Positive kernels for the spin-1 chain with Ising couplings 1/r³, short-range XX bonds and short-range Ising bonds

Each site n ∈ ℤ has a spin Sₙ of length 1 (ħ = 1), and

H = Σₙ Σᵣ J(r) SᶻₙSᶻₙ₊ᵣ + Σₙ [SˣₙSˣₙ₊₁ + SʸₙSʸₙ₊₁ − 1.5 SᶻₙSᶻₙ₊₁],

with J(r) = 1/r³ for every r ≥ 1. Bound the ground-state energy per site, e, with no cut-off on the range.

Bounds are rounded outwards (lower ones down, upper ones up), and each term of a lower bound is rounded down. Gaps and percentages come from the printed numbers.

For a block of ℓ adjacent spins with total spin T, let Q(ℓ) = (Tᶻ)² ≥ 0. Summed over positions, it holds each pair at distance r < ℓ with weight 2(ℓ − r), and each (Sᶻₙ)² with weight ℓ. Since J = 1, 1/8, 1/27, 1/64, 1/125, 1/216, … is convex, the numbers a(ℓ) = [J(ℓ − 1) − 2J(ℓ) + J(ℓ + 1)]/2 are positive: a(4) ≈ 0.00689, a(5) ≈ 0.00213, a(6) ≈ 0.000828, a(7) ≈ 0.000376, …. Per site, the sum of a(ℓ)Q(ℓ) over ℓ ≥ 4 is ½G(0) (Sᶻₙ)² + Σᵣ G(r) SᶻₙSᶻₙ₊ᵣ, where G equals J for r ≥ 3 and continues inwards along a straight line, G(2) = 101/1728, G(1) = 23/288 and G(0) = 175/1728. G is called a positive kernel because this operator is nonnegative.

Taking that operator out of H leaves J − G = 265/288 at r = 1 and 115/1728 at r = 2, the short-range terms, and the self-energy −(175/3456) (Sᶻₙ)². This is the sum of the translates of

K = −(167/576) (Sᶻ₁Sᶻ₂ + Sᶻ₂Sᶻ₃) + (115/1728) Sᶻ₁Sᶻ₃ + (1/2) (Sˣ₁Sˣ₂ + Sʸ₁Sʸ₂ + Sˣ₂Sˣ₃ + Sʸ₂Sʸ₃) − (175/10368) [(Sᶻ₁)² + (Sᶻ₂)² + (Sᶻ₃)²],

and so at least K's lowest level per site. The sectors of K begin at −1.1231 for total Sᶻ = 0 (7 states), −1.062 for ±1 (6), −0.875 for ±2 (3) and −1949/3456 ≈ −0.564 for ±3 (1). So e ≥ −1.1231.

A matrix-product state of bond dimension 24, with blocks of over 49 spins bounded piecewise by Cauchy–Schwarz, gives e ≤ −1.049. It has ⟨Q(4)⟩ = 0.90, ⟨Q(5)⟩ = 0.96, ⟨Q(6)⟩ = 1.00, ⟨Q(7)⟩ = 1.04 and ⟨Q(12)⟩ = 1.19. Its Σ a(ℓ)⟨Q(ℓ)⟩ over 4 ≤ ℓ ≤ 49 is 0.010, which is 13% of the gap from −1.049 down to −1.1231.

Using only blocks with ℓ ≥ 6 gives G(0), …, G(4) ≈ 0.0249, 0.0215, 0.0181, 0.0147, 0.01137, so J − G ≈ 0.9785, 0.1069, 0.0223, 0.0043. Sharing each remaining term unevenly among its copies on five spins gives

K = −0.22 Sᶻ₁Sᶻ₂ − 0.08 Sᶻ₂Sᶻ₃ − 0.0215 Sᶻ₃Sᶻ₄ − 0.2 Sᶻ₄Sᶻ₅ + 0.02 Sᶻ₁Sᶻ₃ + 0.0669 Sᶻ₂Sᶻ₄ + 0.02 Sᶻ₃Sᶻ₅ + 0.0223 Sᶻ₂Sᶻ₅ + 0.0043 Sᶻ₁Sᶻ₅ + 0.3 (Sˣ₁Sˣ₂ + Sʸ₁Sʸ₂) + 0.26 (Sˣ₂Sˣ₃ + Sʸ₂Sʸ₃) + 0.18 (Sˣ₃Sˣ₄ + Sʸ₃Sʸ₄) + 0.26 (Sˣ₄Sˣ₅ + Sʸ₄Sʸ₅) − 0.04 (Sᶻ₁)² + 0.0476 (Sᶻ₃)² + 0.02 (Sᶻ₄)² − 0.04 (Sᶻ₅)².

The lowest sectors of K begin at −1.07894 for total Sᶻ = 0, −1.061 for ±1, −1.001 for ±2 and −0.888 for ±3. So e ≥ −1.0790 − 0.0002 (rounding of the couplings) = −1.0792.

Below, couplings that fit in a cluster are bounded by minimizing over density matrices with equal left and right marginals. The longer ones are each set to their least value, −J(r), or absorbed in a kernel that equals J at those distances. It is the straight line, or an optimized one that may hold any squares of weighted sums of 25 adjacent spins. A gap is the distance to −1.049 as a fraction of |e| ≈ 1.049.

spins | ΣJ beyond the cluster | bond by bond | gap | straight line | gap | optimized | gap | its time
3 | 0.077 | −1.209 | 15% | −1.123 | 7.1% | −1.119 | 6.7% | 0.1 s
4 | 0.040 | −1.139 | 8.6% | −1.096 | 4.5% | −1.094 | 4.3% | 0.2 s
5 | 0.024 | −1.106 | 5.4% | −1.079 | 2.9% | −1.078 | 2.8% | 0.6 s

Altogether −1.078 ≤ e ≤ −1.049. The lower bound comes from the table's optimized entry for five spins, by a separate certificate that is not printed. On five spins the optimized kernel leaves a gap of 0.029, 2.0 times smaller than the 0.057 from bounding far bonds one by one. The kernels there, and the uncertified means of SᶻₙSᶻₙ₊ᵣ, are:

r | J | straight-line G | optimized G | mean with the optimized G | in the trial state
0 | – | 0.0249 | 0.0356 | – | –
1 | 1.0 | 0.0215 | 0.0332 | −0.139 | −0.116
2 | 0.13 | 0.0181 | 0.0275 | −0.090 | −0.057
3 | 0.037 | 0.0147 | 0.0206 | −0.090 | −0.022
4 | 0.016 | 0.0114 | 0.0136 | −0.139 | −0.009